One electron on the bare nuclei of CF₂O (SMILES O=C(F)F)

The 4 nuclei of CF₂O are fixed by this idealized Z-matrix, in bohr and degrees:
O1
C2 O1 2.3
F3 C2 2.5 O1 120
F4 C2 2.5 O1 120 F3 180
One nonrelativistic electron in ℝ³ has H = −½Δ − Σ Zᵢ/rᵢ in atomic units. We enclose the deepest levels of this ion, CF₂O³¹⁺.

Bounds are rounded outwards (lower ones down, upper ones up). Percentages come from the printed numbers.

Near a nucleus Z, the other 3 attract by Φ + U₁ + U₂ + …, where the multipole Uₗ has the angular mean square (Mₗrˡ)²/(2l+1), so M₁ is the field. Its 1s level should be near e = −Z²/2 − Φ. Distances are shown rounded, but all sums use them unrounded.
O1: Φ = 6/2.3 + 2×9/4.16 ≈ 6.938, so e ≈ −38.938. The fields, 1.1 from C2, 0.52 from F3 and 0.52 from F4, combine to M₁ = 2.02; M₂ = 0.644 and M₃ = 0.233.
C2: Φ = 8/2.3 + 2×9/2.5 ≈ 10.678, so e ≈ −28.678. The fields, 1.5 from O1, 1.4 from F3 and 1.4 from F4, combine to M₁ = 0.072; M₂ = 0.908 and M₃ = 0.591.
F3 and F4: Φ = 8/4.16 + 6/2.5 + 9/4.33 ≈ 6.402, so e ≈ −46.902. The fields at F3, 0.96 from C2, 0.48 from F4 and 0.46 from O1, combine to M₁ = 1.78; M₂ = 0.528 and M₃ = 0.173.

Cutting space into disjoint balls and their exterior, with Neumann conditions, lowers every level. For a nucleus alone in a ball of radius d, the slopes of hydrogen's regular s and p solutions at Zd give floors, in units of Z²: F (d = 1.1) has its first two levels above −0.501×81 and −0.142×81; O (d = 1) has its first two levels above −0.501×64 and −0.159×64; C (d = 0.8) has its first two levels above −0.509×36 and −0.193×36. In C2's ball the others attract by at most Σ Z/(distance − 0.8) ≈ 8/1.5 + 2×9/1.7, which rounds up to 16.0. The exterior's potential is harmonic, so it is lowest on some ball's surface. For each ball, here are that attraction, the floors under its first two levels, and the floor under the potential on its surface.
ball | others | first | second | surface
O1 | 10.4 | −42.5 | −20.6 | −18.4
C2 | 16.0 | −34.4 | −23.0 | −23.5
F3, F4 | 9.7 | −50.3 | −21.3 | −17.9
So at most 4 levels lie under ρ = −23.5, set by C2's surface, and the ground energy is at least −50.3, against −512 for the united atom.

With that count, Temple's lower bound lies about σ²/(−23.5 − e) under the energy of a trial function with variance σ². A plain 1s has σ² ≈ M₁²/Z² + 9M₂²/2Z⁴ + 45M₃²/Z⁶. The factor 1 + Σ Uₗ(1/(lZ²) + r/((l+1)Z)), over l ≤ L, cancels those multipoles and gains about 9M₁²/4Z⁴ + 15M₂²/2Z⁶ + 525M₃²/8Z⁸.
O1: σ² ≈ 2.02²/64 + 0.644²/910 + 0.233²/5825 ≈ 0.064, and with every remainder bounded it is at most 0.065, costing 0.065/15.4 = 0.0042. Polarizing gains 0.0022 + 1.2×10⁻⁵ + 2.1×10⁻⁷, and leaves σ² ≤ 0.00068, 5.6×10⁻⁵, 4.2×10⁻⁵ for L = 1, 2, 3.
C2: σ² ≈ 0.072²/36 + 0.908²/288 + 0.591²/1037 ≈ 0.0033, and with every remainder bounded it is at most 0.0036, costing 0.0036/5.18 = 0.00069. Polarizing gains 9.0×10⁻⁶ + 0.00013 + 1.4×10⁻⁵, and leaves σ² ≤ 0.0035, 0.00045, 4.2×10⁻⁵ for L = 1, 2, 3.
F3 and F4: σ² ≈ 1.78²/81 + 0.528²/1458 + 0.173²/11810 ≈ 0.039, and with every remainder bounded it is at most 0.040, costing 0.040/23.4 = 0.0017. Polarizing gains 0.0011 + 3.9×10⁻⁶ + 4.6×10⁻⁸, and leaves σ² ≤ 0.00026, 1.3×10⁻⁵, 9.3×10⁻⁶ for L = 1, 2, 3.

Lehmann's method treats the 4 functions together: if (H−λ)(H−ρ) is negative on the span of m of them, m levels lie between λ and ρ. Terms between sites are bounded by Cauchy–Schwarz. This and Ritz's upper bounds take 0.3 s of interval arithmetic. The table has each level's enclosure without polarization, its widths before rounding as L grows, and the best enclosure.
level | near | L=0 | widths at L=1, 2, 3 | best | width/Φ
1 | F3/F4 | [−46.9041, −46.9024] | 1×10⁻⁵, 5×10⁻⁷, 3×10⁻⁷ | [−46.9035006, −46.9035002] | 6×10⁻⁶%
2 | F3/F4 | [−46.9041, −46.9024] | 1×10⁻⁵, 5×10⁻⁷, 3×10⁻⁷ | [−46.9035006, −46.9035002] | 6×10⁻⁶%
3 | O1 | [−38.9418, −38.9375] | 4×10⁻⁵, 3×10⁻⁶, 2×10⁻⁶ | [−38.939842, −38.939838] | 6×10⁻⁵%
4 | C2 | [−28.67895, −28.67826] | 0.0007, 9×10⁻⁵, 1×10⁻⁵ | [−28.678425, −28.678414] | 0.0001%

F3 and F4, 4.33 apart, have an element of H − e of at most 7×10⁻¹⁰ between their functions. Levels 1 and 2 aren't resolved, and differ by at most 4.0×10⁻⁷. To more digits O1's e is in [−38.9375703, −38.9375702], so level 3 lies between 0.00226 and 0.00228 below it. The balls' −50.3 was 7.2% too low.